Freezing one spin at a time: a lower bound for an acyclic C₁₄H₁₆ dication in the Hubbard model

The neutral parent is C₁₄H₁₆, with the SMILES [CH2]C=C(C=CC([CH2])=CC=C)C(=C)C=C. Its 14 carbons, numbered in that order, have one π orbital each, and the 13 bonds are 1–2–…–7, 8–9–10, 11–12, 13–14, 3–11, 6–8 and 11–13. The Hamiltonian is H = −t Σ hᵢⱼ + U Σ nᵢ↑nᵢ↓, where hᵢⱼ = Σσ (c†ᵢσ cⱼσ + h.c.) hops along a bond. Here t = 1 and U = 6, so energies are in units of t.

We bound E₀, the lowest energy of this finite lattice model with 12 π electrons, from below using only 14×14 matrices.

Bounds are rounded outwards (lower ones down, upper ones up), unless marked “about”. Gaps and percentages come from the printed numbers.

The Hückel levels are ±2.179, ±1.921, ±1.414, ±1.223, ±0.816, ±0.634 and 0 (twice), so 12 free electrons close a shell below a gap of 0.634. Minimizing the one-body part and the interaction separately gives about −16.37. From above, the best determinant found, which breaks spin symmetry with |n↑ − n↓| up to 0.94, gives −6.072 and a matrix-product state of bond dimension 200 gives E₀ ≤ −8.211, a correlation energy of 2.139.

Every multiplet has a state with six electrons of each spin. Write H = H↑ + H↓, where H↑ has the up spins' one-body terms and half of the interaction. The down electrons don't move in H↑ (a Falicov–Kimball model), so its minimum is found by freezing them on six atoms, raising those by 3, and filling the lowest six levels. H↓ has the same minimum. There are 3,003 patterns, and all were bounded in interval arithmetic in 0.3 s. These are the lowest eight and the highest two. A bond is cut if just one of its ends holds a frozen electron.

frozen on | equivalent patterns | bonds cut | moving electrons there | energy ≥
{1, 5, 7, 8, 10, 12} | 1 | 8 | 0.46 | −5.0339
{1, 7, 8, 10, 12, 13} | 1 | 8 | 0.46 | −4.9562
{1, 5, 7, 8, 10, 14} | 1 | 8 | 0.46 | −4.9556
{1, 5, 7, 10, 12, 13} | 1 | 8 | 0.44 | −4.9486
{1, 3, 7, 8, 10, 12} | 1 | 9 | 0.49 | −4.9310
{1, 7, 8, 10, 12, 14} | 1 | 7 | 0.43 | −4.9266
{1, 3, 5, 7, 10, 12} | 1 | 9 | 0.48 | −4.9078
{1, 5, 7, 10, 12, 14} | 1 | 7 | 0.42 | −4.8730
{2, 3, 6, 9, 11, 13} | 1 | 9 | 0.66 | −3.3887
{2, 4, 6, 9, 11, 13} | 1 | 12 | 0.76 | −3.2591

With {1, 5, 7, 8, 10, 12} frozen, the filled levels are −2.001, −1.252, −0.939, −0.456, −0.232 and −0.153, and the next is 1.082. Before rounding, the filled levels add up to the table's first energy, so E₀ ≥ 2×(−5.0339) = −10.0678. That closes 77% of the distance from −16.37 to the upper bound and leaves 87% of the correlation energy.

Nothing yet makes the frozen and the moving electrons share one density, as the two spins do at Sᶻ = 0 in any multiplet. Adding Σ wᵢ(nᵢ↑ − nᵢ↓) to H↑ and subtracting it from H↓ leaves H unchanged, and keeps the halves mirror images. A moving electron now pays wᵢ and a frozen one −wᵢ. The table gives densities per spin and atom for the pattern above, each rounded on its own, and tuned values of w, with w₁ = 0.

atom | frozen | moving | trial state | w
1 | 1 | 0.06 | 0.46 | 0
2 | 0 | 0.77 | 0.44 | 0.1
3 | 0 | 0.46 | 0.37 | 0.15
4 | 0 | 0.76 | 0.43 | 0.08
5 | 1 | 0.11 | 0.43 | 0.07
6 | 0 | 0.83 | 0.39 | 0.17
7 | 1 | 0.06 | 0.43 | −0.03
8 | 1 | 0.11 | 0.36 | 0.07
9 | 0 | 0.87 | 0.42 | 0.11
10 | 1 | 0.07 | 0.43 | 0
11 | 0 | 0.70 | 0.42 | 0.16
12 | 1 | 0.05 | 0.45 | −0.03
13 | 0 | 0.49 | 0.48 | 0.09
14 | 0 | 0.65 | 0.49 | −0.01

lowest patterns now | bonds cut | filled levels' sum ≥ | Σw over the pattern | energy ≥
{1, 3, 4, 9, 10, 12} | 6 | −4.2232 | 0.31 | −4.5332
{1, 2, 9, 10, 11, 13} | 5 | −4.0725 | 0.46 | −4.5325
{1, 2, 4, 9, 10, 11} | 7 | −4.0802 | 0.45 | −4.5302
{1, 2, 4, 8, 10, 11} | 9 | −4.1186 | 0.41 | −4.5286
{1, 2, 6, 8, 10, 11} | 8 | −4.0279 | 0.5 | −4.5279
{6, 7, 9, 10, 11, 13} | 6 | −4.0274 | 0.5 | −4.5274

So E₀ ≥ 2×(−4.5332) = −9.0664, and the gap shrinks by 54%, to 40% of the correlation energy. For other U and electron numbers N the same steps give:

U | N | a lowest pattern at w = 0 | bonds cut | E₀ ≥ | with tuned w | E₀ ≤ (determinant)
−4 | 12 | {2, 4, 6, 9, 11, 14} | 13 | −32.699 | −32.141 | −30.043
0.5 | 12 | {1, 5, 7, 8, 10, 12} | 8 | −15.384 | −15.149 | −15.049
2 | 12 | {1, 5, 7, 8, 10, 12} | 8 | −13.107 | −12.350 | −11.138
4 | 12 | {1, 5, 7, 8, 10, 12} | 8 | −11.219 | −10.243 | −7.684
8 | 12 | {1, 5, 7, 8, 10, 12} | 8 | −9.314 | −8.370 | −5.257
16 | 12 | {1, 9, 10, 12, 13, 14} | 4 | −8.060 | −7.329 | −4.353
6 | 10 | {1, 7, 10, 12, 14} | 5 | −11.957 | −10.833 | −7.507
6 | 14 | {1, 3, 5, 6, 9, 12, 13} | 12 | −6.513 | −6.513 | −4.195